Local energies for two electrons on a strip of four triangles

The bonds ⟨ij⟩ are 1–2, 1–3, 2–3, 2–4, 3–4, 3–5, 4–5, 4–6, 5–6. An up and a down electron hop with amplitude −t, and have energy U on the same site and V on bonded sites. Enclose the lowest eigenvalue E₀ for
  (a) t = 1; U = −2; V = 2
  (b) t = 3 on 1–2, 5–6, 2 on 1–3, 3–4, 4–6 and 1 elsewhere; U = 3; V = 3

Bounds are rounded outwards (lower ones down, upper ones up). Percentages come from the rounded numbers as printed.

(a) Let ψ depend on the particles' sites, in the order named. No off-diagonal element is positive, so by Perron–Frobenius some ground state is nonnegative and has every symmetry. Up to the site permutation (1 6)(2 5)(3 4), and exchanging the electrons, the amplitudes (with their weights) are ψ₁ on [1,1] (2), ψ₂ on [1,2] (4), ψ₃ on [1,3] (4), ψ₄ on [1,4] (4), ψ₅ on [1,5] (4), ψ₆ on [1,6] (2), ψ₇ on [2,2] (2), ψ₈ on [2,3] (4), ψ₉ on [2,4] (4), ψ₁₀ on [2,5] (2), ψ₁₁ on [3,3] (2), ψ₁₂ on [3,4] (2). The weight w counts the configurations that share an amplitude. H is symmetric for the squared norm Σ wψ², and ⟨H⟩ = Σ wψ(Hψ)/Σ wψ². On the amplitudes, H acts as
  (Hψ)₁ = −2ψ₁ − 2ψ₂ − 2ψ₃
  (Hψ)₂ = −ψ₁ + 2ψ₂ − ψ₃ − ψ₄ − ψ₇ − ψ₈
  (Hψ)₃ = −ψ₁ − ψ₂ + 2ψ₃ − ψ₄ − ψ₅ − ψ₈ − ψ₁₁
  (Hψ)₄ = −ψ₂ − ψ₃ − ψ₅ − ψ₆ − ψ₉ − ψ₁₂
  (Hψ)₅ = −ψ₃ − ψ₄ − ψ₆ − ψ₉ − ψ₁₀
  (Hψ)₆ = −2ψ₄ − 2ψ₅
  (Hψ)₇ = −2ψ₂ − 2ψ₇ − 2ψ₈ − 2ψ₉
  (Hψ)₈ = −ψ₂ − ψ₃ − ψ₇ + 2ψ₈ − ψ₉ − ψ₁₀ − ψ₁₁ − ψ₁₂
  (Hψ)₉ = −ψ₄ − ψ₅ − ψ₇ − ψ₈ + 2ψ₉ − ψ₁₀ − ψ₁₁ − ψ₁₂
  (Hψ)₁₀ = −2ψ₅ − 2ψ₈ − 2ψ₉
  (Hψ)₁₁ = −2ψ₃ − 2ψ₈ − 2ψ₉ − 2ψ₁₁ − 2ψ₁₂
  (Hψ)₁₂ = −2ψ₄ − 2ψ₈ − 2ψ₉ − 2ψ₁₁ + 2ψ₁₂
The row sums are −6, −3, −4, −6, −5, −4, −8, −5, −5, −6, −10, −6, so E₀ ≥ −10 (Gershgorin).

For any positive ψ, the lowest level is a weighted average of the entry-by-entry ratios Hψ/ψ, as the overlap of ψ with that nonnegative ground state shows. So the least ratio is a lower bound (Barta), while ⟨H⟩ is an upper bound. ψ = (3, 2, 3, 3, 3, 2, 4, 3, 3, 3, 6, 4) gives Hψ = (−16, −12, −14, −17, −14, −12, −24, −19, −20, −18, −38, −22), with ratios of about −5.33, −6, −4.67, −5.67, −4.67, −6, −6, −6.33, −6.67, −6, −6.33, −5.5. The least gives E₀ ≥ −20/3 ≥ −6.6667, and ⟨H⟩ = (−96 − 96 − 168 − 204 − 168 − 48 − 192 − 228 − 240 − 108 − 456 − 176)/(18 + 16 + 36 + 36 + 36 + 8 + 32 + 36 + 36 + 18 + 72 + 32) = −545/94 ≤ −5.7978.

ψ = (7, 6, 8, 8, 7, 5, 13, 10, 10, 9, 20, 12) gives Hψ = (−42, −34, −42, −48, −40, −30, −78, −58, −59, −54, −120, −72), with ratios of about −6, −5.67, −5.25, −6, −5.71, −6, −6, −5.8, −5.9, −6, −6, −6. The least gives E₀ ≥ −6, and ⟨H⟩ = (−588 − 816 − 1344 − 1536 − 1120 − 300 − 2028 − 2320 − 2360 − 972 − 4800 − 1728)/(98 + 144 + 256 + 256 + 196 + 50 + 338 + 400 + 400 + 162 + 800 + 288) = −4978/847 ≤ −5.8772.

Hence −6 ≤ E₀ ≤ −5.8772, a gap of 3.2% of the trial energy's depth below the best unsymmetrized configuration (at −2). Numerically (uncertified) E₀ ≈ −5.8833, so the lower bound has 95% of the slack.

(b) Now
  (Hψ)₁ = 3ψ₁ − 6ψ₂ − 4ψ₃
  (Hψ)₂ = −3ψ₁ + 3ψ₂ − ψ₃ − ψ₄ − 3ψ₇ − 2ψ₈
  (Hψ)₃ = −2ψ₁ − ψ₂ + 3ψ₃ − 2ψ₄ − ψ₅ − 3ψ₈ − 2ψ₁₁
  (Hψ)₄ = −ψ₂ − 2ψ₃ − ψ₅ − 2ψ₆ − 3ψ₉ − 2ψ₁₂
  (Hψ)₅ = −ψ₃ − ψ₄ − 3ψ₆ − 2ψ₉ − 3ψ₁₀
  (Hψ)₆ = −4ψ₄ − 6ψ₅
  (Hψ)₇ = −6ψ₂ + 3ψ₇ − 2ψ₈ − 2ψ₉
  (Hψ)₈ = −2ψ₂ − 3ψ₃ − ψ₇ + 3ψ₈ − 2ψ₉ − ψ₁₀ − ψ₁₁ − ψ₁₂
  (Hψ)₉ = −3ψ₄ − 2ψ₅ − ψ₇ − 2ψ₈ + 3ψ₉ − ψ₁₀ − ψ₁₁ − ψ₁₂
  (Hψ)₁₀ = −6ψ₅ − 2ψ₈ − 2ψ₉
  (Hψ)₁₁ = −4ψ₃ − 2ψ₈ − 2ψ₉ + 3ψ₁₁ − 4ψ₁₂
  (Hψ)₁₂ = −4ψ₄ − 2ψ₈ − 2ψ₉ − 4ψ₁₁ + 3ψ₁₂
The row sums are −7, −7, −8, −11, −10, −10, −7, −8, −8, −10, −9, −9, so E₀ ≥ −11.

ψ = (2, 2, 3, 4, 4, 4, 2, 3, 4, 4, 4, 4) gives Hψ = (−18, −19, −26, −40, −39, −40, −20, −26, −28, −38, −30, −34), with ratios of about −9, −9.5, −8.67, −10, −9.75, −10, −10, −8.67, −7, −9.5, −7.5, −8.5. The least gives E₀ ≥ −10, and ⟨H⟩ = (−72 − 152 − 312 − 640 − 624 − 320 − 80 − 312 − 448 − 304 − 240 − 272)/(8 + 16 + 36 + 64 + 64 + 32 + 8 + 36 + 64 + 32 + 32 + 32) = −472/53 ≤ −8.9056.

ψ = (8, 8, 11, 17, 18, 19, 8, 11, 14, 18, 13, 14) gives Hψ = (−68, −74, −102, −156, −167, −176, −74, −97, −120, −158, −111, −128), with ratios of about −8.5, −9.25, −9.27, −9.18, −9.28, −9.26, −9.25, −8.82, −8.57, −8.78, −8.54, −9.14. The least gives E₀ ≥ −167/18 ≥ −9.2778, and ⟨H⟩ = (−1088 − 2368 − 4488 − 10608 − 12024 − 6688 − 1184 − 4268 − 6720 − 5688 − 2886 − 3584)/(128 + 256 + 484 + 1156 + 1296 + 722 + 128 + 484 + 784 + 648 + 338 + 392) ≤ −9.0366.

Hence −9.2778 ≤ E₀ ≤ −9.0366, a gap of 2.7% of the trial energy's depth below the best unsymmetrized configuration (at 0). Numerically E₀ ≈ −9.0448, so the lower bound has 97% of the slack.